Temple's bound with a proved gap for a 16-site piece of the square lattice in the Hubbard model

The sites, with one orbital each, lie on a square grid:

     1   2
 3   4   5   6   7
 8   9  10  11  12
        13  14  15
        16

The 22 nearest-neighbour bonds are 1–2, 3–4–5–6–7, 8–9–10–11–12, 13–14–15, 1–4, 2–5, 3–8, 4–9, 5–10, 6–11, 7–12, 10–13, 11–14, 12–15 and 13–16. The Hamiltonian is H = −t Σ hᵢⱼ + U Σ nᵢ↑nᵢ↓, where hᵢⱼ = Σσ (c†ᵢσ cⱼσ + h.c.) hops along a bond. Here t = 1 and U = 2, so energies are in units of t.

With four electrons and total spin 0, this finite lattice model has 5,440 multiplets, with energies E₀ ≤ E₁ ≤ …. We bound E₀ from both sides, using only products of the Hamiltonian with vectors.

Bounds are rounded outwards: lower ones (including Temple's ρ) down, and upper ones (the mean energies) up. Differences and percentages come from the printed numbers.

Temple's inequality says that a state with mean energy m and variance σ² gives E₀ ≥ m − σ²/(ρ − m), provided that m < ρ ≤ E₁. It follows from ⟨(H − E₀)(H − ρ)⟩ ≥ 0. A Ritz value for E₁ is an upper bound, so it can't serve as ρ. But the repulsion is positive, so no level Eⱼ falls as U grows, and at U = 0 all are known. The one-electron levels are ±3.1073, ±2.3877, ±1.6926, ±1.4393, ±1.1332, ±0.5814, ±0.2909 and 0 (twice). Listing their occupations from the lowest up, the free singlets begin:

level | occupations | energy
E₀ | 22 | −10.9900
E₁ | 211 | −10.2949
E₂ | 2101 | −10.0416
E₃ | 21001 | −9.7355
E₄ | 202 | −9.5998
E₅ | 121 | −9.5753

So ρ = −10.295 is valid at U = 2. The trial states are Lanczos vectors grown from the free ground singlet, which has Σ⟨nᵢ↑nᵢ↓⟩ = 0.0083 + 0.0045 + 2×0.0090 + 0.0742 + 0.0340 + 0.0107 + 0.0041 + 0.0049 + 0.0219 + 0.0263 + 0.0595 + 0.0245 + 0.0063 + 0.0249 + 0.0001 = 0.3222, and so m ≈ −10.9900 + 2×0.3222. The tridiagonal matrix begins with −10.35, −2.46, −2.24, 2.15, 2.19 on its diagonal and 1.02, 2.96, 4.35, 6.56 beside it. Lehmann's bound is Temple's for the vector of the same Krylov space that makes it highest. Widths are shares of the 0.159 that m gains in all.

Lanczos steps | m ≥ E₀ | σ² | ρ − m | Temple | width | Lehmann | width
0 | −10.3457 | 1.05 | 0.0507 | −31.1 | 13053% | −31.1 | 13053%
1 | −10.476 | 0.140 | 0.181 | −11.25 | 487% | −11.17 | 436%
2 | −10.4959 | 0.0511 | 0.2009 | −10.76 | 166% | −10.68 | 116%
3 | −10.501 | 0.0218 | 0.206 | −10.61 | 69% | −10.567 | 42%
4 | −10.503 | 0.00756 | 0.208 | −10.540 | 23% | −10.527 | 15%
6 | −10.50469 | 0.000787 | 0.20969 | −10.5085 | 2.4% | −10.5073 | 1.6%
8 | −10.50484 | 0.000152 | 0.20984 | −10.50557 | 0.46% | −10.50526 | 0.26%
10 | −10.504872 | 0.000026 | 0.209872 | −10.50500 | 0.081% | −10.504942 | 0.044%
12 | −10.5048765 | 0.0000048 | 0.2098765 | −10.504900 | 0.015% | −10.504889 | 0.0079%

Taking E₀ ≈ −10.5048765, after two steps the upper bound is off by 0.0090 and Temple's by 0.26. The inequality allows the admixed states to sit at ρ, 0.210 above E₀, while their typical excitation energy σ²/(m − E₀) is 0.0511/0.0090 ≈ 5.7. The numerical E₁ ≈ −9.849 in place of ρ would narrow Temple's last bracket by a factor of 3.13. Temple's last bound is −10.504900, and Lehmann's best gives −10.504889 ≤ E₀ ≤ −10.5048765. This singlet is nondegenerate, with the next at least 0.2098765 higher.